11 + 8 unequal charges on the sphere S² with the Gaussian core exp(−3r²)

19 classical particles lie on the unit sphere in ℝ³: 11 of kind A with charge q = 1 and 8 of kind B with charge q = 4. A pair at chord distance r has the energy qq′ times exp(−3r²). Enclose the lowest total energy E₀.

Bounds are rounded outwards (lower ones down, upper ones up). Unless stated otherwise, gaps come from the printed bounds, and shares of the gap are rounded so that they add up.

With t = x·y = 1 − r²/2, two unit charges have f(t) = exp(6t − 6). The zonal polynomials of S² are P₁ = t, P₂ = (3t² − 1)/2, P₃ = (5t³ − 3t)/2, P₄ = (35t⁴ − 30t² + 3)/8, … By the addition theorem, Σ_ij z_i z_j P_k(t_ij) ≥ 0 for any weights z.

First take z = q. Then any h = Σ c_k P_k ≤ f with c₁, c₂, … ≥ 0 gives E₀ ≥ [1849c₀ − 139h(1)]/2, as Σq = 43 and Σq² = 139. That is the Delsarte–Yudin problem for M = 1849/139 ≈ 13.302 equal particles. If their low multipoles vanished, a particle's partners would have Σ t^j = M⟨t^j⟩ − 1, with the uniform average ⟨t^j⟩, that is −1, 3.4341, −1, 1.6604, −1, 0.9003, … The best h of degree m touches f at the nodes t of their Gauss or Radau rule, with weights w, and proves 69.5 Σ w f. The table uses the unrounded t and w.
m | t (w) | f(t) | lower bound
1 | −0.081 (12.3) | 0.001522 | 1.3
2 | −1 (3), 0.215 (9.3) | 6.144×10⁻⁶, 0.009024 | 5.8
3 | −0.630 (5.84), 0.415 (6.46) | 5.650×10⁻⁵, 0.02993 | 13.46
4 | −1 (1.2), −0.413 (5.77), 0.484 (5.33) | 6.144×10⁻⁶, 0.0002080, 0.04531 | 16.87
5 | −0.882 (2.14), −0.316 (5.15), 0.501 (5.02) | 1.247×10⁻⁵, 0.0003726, 0.04996 | 17.55

A single h touches f at the same t for all pairs, whatever their charges. Instead give pairs of the kinds a and b their own h_ab = c_ab + Σ G_k[a, b] P_k ≤ f. If the matrices G_k are positive semidefinite, each multipole term T_k = ½ Σ_ij q_i q_j G_k[a_i, a_j] P_k(t_ij) is nonnegative, and E is a constant plus Σ_pairs qq′(f − h_ab) + Σ T_k. A certificate of degree 4, checked in interval arithmetic, is
h_AA = 0.05831 + 0.1813 P₁ + 0.196 P₂ + 0.1591 P₃ + 0.0859 P₄
h_AB = 0.05193 + 0.1329 P₁ + 0.1382 P₂ + 0.0939 P₃ + 0.0366 P₄
h_BB = 0.04069 + 0.0975 P₁ + 0.0975 P₂ + 0.0572 P₃ + 0.0165 P₄
The G_k pass an exact positivity test, with determinants 1.4×10⁻⁵, 1.1×10⁻⁵, 0.00028, 7.8×10⁻⁵. The constant is qq′c_ab for each pair, less ½q² Σ_k G_k[a, a] for each particle:
E₀ ≥ 55 × 0.05831 + 352 × 0.05193 + 448 × 0.04069 − 5.5 × 0.6223 − 64 × 0.2687 = 19.09608.

Semidefinite programs give the best certificates. The middle columns are the dual optimum's nearest shell with at least 0.05 partners, as t (partners), and are uncertified.
degree | A around A | A around B | B around B | lower bound | seconds
1 | 0.012 (10) | −0.051 (11) | −0.114 (7) | 1.3 | 0.04
2 | 0.348 (8.34) | 0.257 (7.85) | 0.168 (5.49) | 6.2 | 0.07
4 | 0.705 (6.01) | 0.532 (3.37) | 0.406 (3.79) | 19.13 | 0.1
5 | 0.794 (4.15) | 0.538 (3.56) | 0.42 (3.46) | 20.792 | 0.1
7 | 0.819 (3.92) | 0.554 (2.41) | 0.432 (3.79) | 21.318 | 0.2
12 | 0.849 (2.81) | 0.538 (2.27) | 0.44 (3.8) | 21.425 | 0.4
20 | 0.849 (2.76) | 0.538 (2.27) | 0.44 (3.8) | 21.425 | 0.8

The best of 800 numerical descents (point group C1) has its nearest pairs in these ranges (up to four in a row).
pairs | t (partners) | energy of all such pairs
A around A | 0.94 to 0.93 (0.36), 0.87 to 0.31 (6.73), 0.21 to 0.08 (1.09), 0.02 to −0.18 (1.09) | 7.744
A around B | 0.62 to 0.54 (1.88), 0.43 to 0.41 (0.25), 0.33 to 0.31 (0.38), 0.15 (0.13) | 5.790
B around B | 0.45 to 0.42 (3.75), −0.42 to −0.49 (2.75), −1 (0.5) | 8.067
So 21.425 ≤ E₀ ≤ 21.601. Relative to the upper bound, the gap is 19% with a single h of degree 5, and with matrices 94% at degree 1, 71% at 2, 11% at 4, 3.7% at 5, 1.3% at 7, 0.81% at 12 and 0.81% at 20.

From unrounded values, the last gap comes from f − h on AB pairs (38%), T₇ (13%), T₆ (8%), T₃ (8%) and other terms, each no larger (33% in all). In the degree-20 certificate, the top eigenvectors of G₁, G₂, …, times the charges, weight a B 2.91, 2.76, 2.36, 1.81, 0.86, −0.22, −1.05, −1.48 times as much as an A, against the charge ratio 4.